Do 5pσ and 5fσ cross in ArH¹⁸⁺?

An electron in ℝ³ has H = −½Δ − 18/r_A − 1/r_B in atomic units, with A and B fixed R apart. In ξ = (r_A+r_B)/R and η = (r_B−r_A)/R, the level 5pσ has axial angular momentum m = 0, 3 nodes in ξ and one node in η, and 5fσ has m = 0, one node in ξ and 3 nodes in η (the names are those of the united atom). Are their energies E(R) ever equal?

Bounds are rounded outwards (lower ones down, upper ones up). The column "apart by at least" and the percentage come from the printed bounds.

5pσ starts from charge 19's 5p as −361/50 − 6.931R². 4sσ and 5pσ never cross, so at large R they end at −81/8 (n = 4 on A) and −162/25 (n = 5 on A), 5pσ with parabolic numbers n₁ = 3, n₂ = 1. There it is about −162/25 − 1/R + 5/(6R²).
5fσ starts from charge 19's 5f as −361/50 − 0.3301R². 2sσ, 3pσ, 4dσ and 5fσ never cross, so at large R they end at −81/2 (n = 2 on A), −18 (n = 3 on A), −81/8 (n = 4 on A) and −162/25 (n = 5 on A), 5fσ with parabolic numbers n₁ = 1, n₂ = 3. There it is about −162/25 − 1/R − 5/(6R²).
These series put 5pσ lower at small R and 5fσ lower at large R.

With E = −2p²/R², 2r_Ar_B(H−E) is the sum of X = −∂(ξ²−1)∂ + p²(ξ²−1) − 19Rξ on ξ > 1 and Y = −∂(1−η²)∂ + p²(1−η²) − 17Rη on |η| < 1. 5pσ pairs X's fourth eigenvalue α with Y's second β, and 5fσ the second with the fourth. As α + β grows with p and vanishes at the level, a level is above a trial energy exactly when its α + β > 0 there. On Laguerre and Legendre series, X and Y are diagonal plus a sum of squares. Dropping the squares beyond a cut gives exact floors under α and β, and zeroing the coefficients beyond it gives ceilings.
At R = 0.2 and p = 0.3807, 5pσ has α ≤ −2.64 and β ≤ 2.63, so α + β ≤ −0.01; 5fσ has α ≥ −12.17 and β ≥ 12.20, so α + β ≥ 0.03. So 5pσ < −2(0.3807/0.2)² < 5fσ.
At R = 0.3 and p = 0.57, 5pσ has α ≥ −2.836 and β ≥ 2.856, so α + β ≥ 0.02; 5fσ has α ≤ −12.52 and β ≤ 12.46, so α + β ≤ −0.06. So 5fσ < −2(0.57/0.3)² < 5pσ.
Hence they cross between 0.2 and 0.3. At 0.3, cuts at N Laguerre and L Legendre terms give:
N | L | 5fσ | 5pσ | apart by at least | time
5 | 5 | [−7.50, −7.23] | [−10.82, −7.20] | overlap | 5 ms
6 | 5 | [−7.42, −7.23] | [−9.66, −7.20] | overlap | 5 ms
7 | 5 | [−7.42, −7.23] | [−8.78, −7.20] | overlap | 5 ms
8 | 5 | [−7.42, −7.23] | [−8.07, −7.20] | overlap | 6 ms
10 | 5 | [−7.42, −7.23] | [−7.21, −7.20] | 0.02 | 6 ms
10 | 7 | [−7.2528, −7.2526] | [−7.2068, −7.2067] | 0.0458 | 6 ms

Bisecting [0.2, 0.3], with cuts that enclose each level to 1/30 of their difference before rounding:
R | 5pσ | 5fσ | lower | N, L (each the larger of the two levels')
0.25 | [−7.2364, −7.2363] | [−7.2421, −7.2419] | 5fσ | 12, 7
0.22 | [−7.253, −7.252] | [−7.237, −7.236] | 5pσ | 13, 7
0.24 | [−7.2420, −7.2419] | [−7.2402, −7.2401] | 5pσ | 12, 7
0.245 | [−7.2392, −7.2391] | [−7.2411, −7.2410] | 5fσ | 12, 7
0.242 | [−7.24085, −7.24084] | [−7.24050, −7.24049] | 5pσ | 12, 8
0.244 | [−7.2398, −7.2397] | [−7.2409, −7.2408] | 5fσ | 12, 7
0.243 | [−7.24029, −7.24028] | [−7.24069, −7.24068] | 5fσ | 12, 8
0.2425 | [−7.240562, −7.240561] | [−7.240591, −7.240589] | 5fσ | 12, 8
A crossing lies in [0.242, 0.2425], a range of 0.21%. The product RE falls as R grows, by the virial theorem, so the energy there is between 0.2425×(−7.2406)/0.242 ≥ −7.256 and 0.242×(−7.2408)/0.2425 ≤ −7.225, using long cuts for 5pσ's floor at 0.2425 and its ceiling at 0.242.

There, uncertified, 5pσ has kinetic energy 7.10, ⟨ξ⟩ = 4.27 and ⟨η⟩ = −0.08 in its eigenfunctions of X and Y, and 5fσ has 7.28, 7.51 and −0.09, so the slopes differ by 0.18/0.242 ≈ 0.74. Both have m = 0, yet the non-crossing rule fails, because α is a further conserved quantity: about −2.75 for 5pσ and −12.3 for 5fσ.

Since RE falls, on a stretch [x, y] the difference 5pσ − 5fσ is at least (y × 5pσ's floor at y − x × 5fσ's ceiling at x)/y:
on [0.581, 0.6], (0.581×7.37 − 0.6×7.07)/0.6 ≥ 0.0666;
on [0.563, 0.581], (0.563×7.36 − 0.581×7.08)/0.581 ≥ 0.0519;
on [0.547, 0.563], (0.547×7.35 − 0.563×7.09)/0.563 ≥ 0.0511;
on [0.532, 0.547], (0.532×7.34 − 0.547×7.09)/0.547 ≥ 0.0487;
on [0.518, 0.532], (0.518×7.33 − 0.532×7.1)/0.532 ≥ 0.0371;
on [0.506, 0.518], (0.506×7.33 − 0.518×7.1)/0.518 ≥ 0.0601;
on [0.494, 0.506], (0.494×7.32 − 0.506×7.11)/0.506 ≥ 0.0364;
on [0.3, 0.3014], (0.3×7.252 − 0.3014×7.206)/0.3014 ≥ 0.0123.
With 44 more such stretches, not shown, that excludes a crossing from 0.3 to 0.6.